Kerr modes with frequency doubling on a star with four arms

The a are boson annihilation operators, with no limit on the numbers n = a†a. Enclose the lowest eigenvalue E₀ of
  (a) H = 2a₁†a₁ + 2a₃†a₃ − 8a₄†a₄ − 8a₅†a₅ + a₁†²a₁² + a₂†²a₂² + 2a₃†²a₃² + 2a₄†²a₄² + 2a₅†²a₅² − (8a₁ + 6a₂ + 6a₃ + 8a₄ + 8a₅ + a₂†²a₁ + 6a₃†²a₁ + 2a₄†²a₁ + 2a₅†²a₁ + h.c.)
  (b) H = 4a₁†a₁ − 8a₂†a₂ − 8a₃†a₃ − 8a₄†a₄ − 8a₅†a₅ + 3a₁†²a₁² + a₂†²a₂² + a₃†²a₃² + a₄†²a₄² + a₅†²a₅² − (6a₁ + 2a₂ + 2a₃ + 2a₄ + 2a₅ + a₂†²a₁ + a₃†²a₁ + a₄†²a₁ + a₅†²a₁ + h.c.)
  (c) H = 6a₁†a₁ + 2a₂†a₂ + 2a₃†a₃ + 2a₄†a₄ + 2a₅†a₅ + a₁†²a₁² + 2a₂†²a₂² + 2a₃†²a₃² + 2a₄†²a₄² + 2a₅†²a₅² − (3a₁ + 4a₂ + 4a₃ + 4a₄ + 4a₅ + 3a₂†²a₁ + 3a₃†²a₁ + 3a₄†²a₁ + 3a₅†²a₁ + h.c.)
  (d) H = 2a₁†a₁ − 8a₂†a₂ − 8a₃†a₃ − 8a₄†a₄ − 8a₅†a₅ + 3a₁†²a₁² + 3a₂†²a₂² + 3a₃†²a₃² + 3a₄†²a₄² + 3a₅†²a₅² − (2a₁ + 4a₂ + 4a₃ + 4a₄ + 4a₅ + 6a₂†²a₁ + 6a₃†²a₁ + 6a₄†²a₁ + 6a₅†²a₁ + h.c.)

Bounds are rounded outwards (lower ones down, upper ones up). Percentages come from the rounded numbers as printed.

(a) With |A|² = A†A, put each term that changes the n's into a square:
  (1/6)|3a₁ − 2a₂²|² = (3/2)a₁†a₁ + (2/3)a₂†²a₂² − (a₂†²a₁ + h.c.)
  2|3a₁ − a₃²|² = 18a₁†a₁ + 2a₃†²a₃² − (6a₃†²a₁ + h.c.)
  |2a₁ − a₄²|² = 4a₁†a₁ + a₄†²a₄² − (2a₄†²a₁ + h.c.)
  |2a₁ − a₅²|² = 4a₁†a₁ + a₅†²a₅² − (2a₅†²a₁ + h.c.)
  2|−4 + a₁|² = 32 + 2a₁†a₁ − (8a₁ + h.c.)
  3|−2 + a₂|² = 12 + 3a₂†a₂ − (6a₂ + h.c.)
  2|−3 + a₃|² = 18 + 2a₃†a₃ − (6a₃ + h.c.)
  (4/5)|−5 + 2a₄|² = 20 + (16/5)a₄†a₄ − (8a₄ + h.c.)
  (4/5)|−5 + 2a₅|² = 20 + (16/5)a₅†a₅ − (8a₅ + h.c.)
Since a†²a² = n(n − 1), what is left is −102 and a function of each whole number n:
  n₁(n₁ − 1) − (55/2)n₁ ≥ −203, at n₁ = 14
  (1/3)n₂(n₂ − 1) − 3n₂ ≥ −25/3, at n₂ = 5
  nothing on site 3
  n₄(n₄ − 1) − (56/5)n₄ ≥ −186/5, at n₄ = 6
  n₅(n₅ − 1) − (56/5)n₅ ≥ −186/5, at n₅ = 6
The squares are nonnegative, so adding all this gives E₀ ≥ −5816/15 ≥ −387.7334.

For an upper bound, take coherent states with α = (3.6, 2.2, 3.2, 2.6, 2.6), which replace each a and a† by its α. Then ⟨H⟩ = 2·12.96 + 2·10.24 − 8·6.76 − 8·6.76 + 167.9616 + 23.4256 + 2·104.8576 + 2·45.6976 + 2·45.6976 − 16·3.6 − 12·2.2 − 12·3.2 − 16·2.6 − 16·2.6 − 2·17.424 − 12·36.864 − 4·24.336 − 4·24.336 = −355.3712.

Hence −387.7334 ≤ E₀ ≤ −355.3712, a gap of 9.1% of the trial energy's depth below the vacuum (at 0).

(b) Take
  (1/4)|4a₁ − a₂²|² = 4a₁†a₁ + (1/4)a₂†²a₂² − (a₂†²a₁ + h.c.)
  (1/4)|4a₁ − a₃²|² = 4a₁†a₁ + (1/4)a₃†²a₃² − (a₃†²a₁ + h.c.)
  (1/4)|4a₁ − a₄²|² = 4a₁†a₁ + (1/4)a₄†²a₄² − (a₄†²a₁ + h.c.)
  (1/4)|4a₁ − a₅²|² = 4a₁†a₁ + (1/4)a₅†²a₅² − (a₅†²a₁ + h.c.)
  3|−2 + a₁|² = 12 + 3a₁†a₁ − (6a₁ + h.c.)
  |−2 + a₂|² = 4 + a₂†a₂ − (2a₂ + h.c.)
  |−2 + a₃|² = 4 + a₃†a₃ − (2a₃ + h.c.)
  |−2 + a₄|² = 4 + a₄†a₄ − (2a₄ + h.c.)
  |−2 + a₅|² = 4 + a₅†a₅ − (2a₅ + h.c.)
What is left is −28 and
  3n₁(n₁ − 1) − 15n₁ ≥ −27, at n₁ = 3
  (3/4)n₂(n₂ − 1) − 9n₂ ≥ −63/2, at n₂ = 6
  (3/4)n₃(n₃ − 1) − 9n₃ ≥ −63/2, at n₃ = 6
  (3/4)n₄(n₄ − 1) − 9n₄ ≥ −63/2, at n₄ = 6
  (3/4)n₅(n₅ − 1) − 9n₅ ≥ −63/2, at n₅ = 6
So E₀ ≥ −181.

For an upper bound, take coherent states with α = (1.5, 2.5, 2.5, 2.5, 2.5). Then ⟨H⟩ = 4·2.25 − 8·6.25 − 8·6.25 − 8·6.25 − 8·6.25 + 3·5.0625 + 39.0625 + 39.0625 + 39.0625 + 39.0625 − 12·1.5 − 4·2.5 − 4·2.5 − 4·2.5 − 4·2.5 − 2·9.375 − 2·9.375 − 2·9.375 − 2·9.375 = −152.5625.

Hence −181 ≤ E₀ ≤ −152.5625, a gap of 19% of the trial energy's depth below the vacuum (at 0).

(c) Take
  (1/2)|3a₁ − 2a₂²|² = (9/2)a₁†a₁ + 2a₂†²a₂² − (3a₂†²a₁ + h.c.)
  (1/2)|3a₁ − 2a₃²|² = (9/2)a₁†a₁ + 2a₃†²a₃² − (3a₃†²a₁ + h.c.)
  (1/2)|3a₁ − 2a₄²|² = (9/2)a₁†a₁ + 2a₄†²a₄² − (3a₄†²a₁ + h.c.)
  (1/2)|3a₁ − 2a₅²|² = (9/2)a₁†a₁ + 2a₅†²a₅² − (3a₅†²a₁ + h.c.)
  |−3 + a₁|² = 9 + a₁†a₁ − (3a₁ + h.c.)
  2|−2 + a₂|² = 8 + 2a₂†a₂ − (4a₂ + h.c.)
  2|−2 + a₃|² = 8 + 2a₃†a₃ − (4a₃ + h.c.)
  2|−2 + a₄|² = 8 + 2a₄†a₄ − (4a₄ + h.c.)
  2|−2 + a₅|² = 8 + 2a₅†a₅ − (4a₅ + h.c.)
What is left is −41 and
  n₁(n₁ − 1) − 13n₁ ≥ −49, at n₁ = 7
  nothing on site 2
  nothing on site 3
  nothing on site 4
  nothing on site 5
So E₀ ≥ −90.

For an upper bound, take coherent states with α = (2.5, 2, 2, 2, 2). Then ⟨H⟩ = 6·6.25 + 2·4 + 2·4 + 2·4 + 2·4 + 39.0625 + 2·16 + 2·16 + 2·16 + 2·16 − 6·2.5 − 8·2 − 8·2 − 8·2 − 8·2 − 6·10 − 6·10 − 6·10 − 6·10 = −82.4375.

Hence −90 ≤ E₀ ≤ −82.4375, a gap of 9.2% of the trial energy's depth below the vacuum (at 0).

(d) Take
  2|3a₁ − a₂²|² = 18a₁†a₁ + 2a₂†²a₂² − (6a₂†²a₁ + h.c.)
  2|3a₁ − a₃²|² = 18a₁†a₁ + 2a₃†²a₃² − (6a₃†²a₁ + h.c.)
  2|3a₁ − a₄²|² = 18a₁†a₁ + 2a₄†²a₄² − (6a₄†²a₁ + h.c.)
  2|3a₁ − a₅²|² = 18a₁†a₁ + 2a₅†²a₅² − (6a₅†²a₁ + h.c.)
  (2/3)|−3 + a₁|² = 6 + (2/3)a₁†a₁ − (2a₁ + h.c.)
  2|−2 + a₂|² = 8 + 2a₂†a₂ − (4a₂ + h.c.)
  2|−2 + a₃|² = 8 + 2a₃†a₃ − (4a₃ + h.c.)
  2|−2 + a₄|² = 8 + 2a₄†a₄ − (4a₄ + h.c.)
  2|−2 + a₅|² = 8 + 2a₅†a₅ − (4a₅ + h.c.)
What is left is −38 and
  3n₁(n₁ − 1) − (212/3)n₁ ≥ −452, at n₁ = 12
  n₂(n₂ − 1) − 10n₂ ≥ −30, at n₂ = 5
  n₃(n₃ − 1) − 10n₃ ≥ −30, at n₃ = 5
  n₄(n₄ − 1) − 10n₄ ≥ −30, at n₄ = 5
  n₅(n₅ − 1) − 10n₅ ≥ −30, at n₅ = 5
So E₀ ≥ −610.

For an upper bound, take coherent states with α = (3.2, 2.8, 2.8, 2.8, 2.8). Then ⟨H⟩ = 2·10.24 − 8·7.84 − 8·7.84 − 8·7.84 − 8·7.84 + 3·104.8576 + 3·61.4656 + 3·61.4656 + 3·61.4656 + 3·61.4656 − 4·3.2 − 8·2.8 − 8·2.8 − 8·2.8 − 8·2.8 − 12·25.088 − 12·25.088 − 12·25.088 − 12·25.088 = −484.864.

Hence −610 ≤ E₀ ≤ −484.864, a gap of 26% of the trial energy's depth below the vacuum (at 0).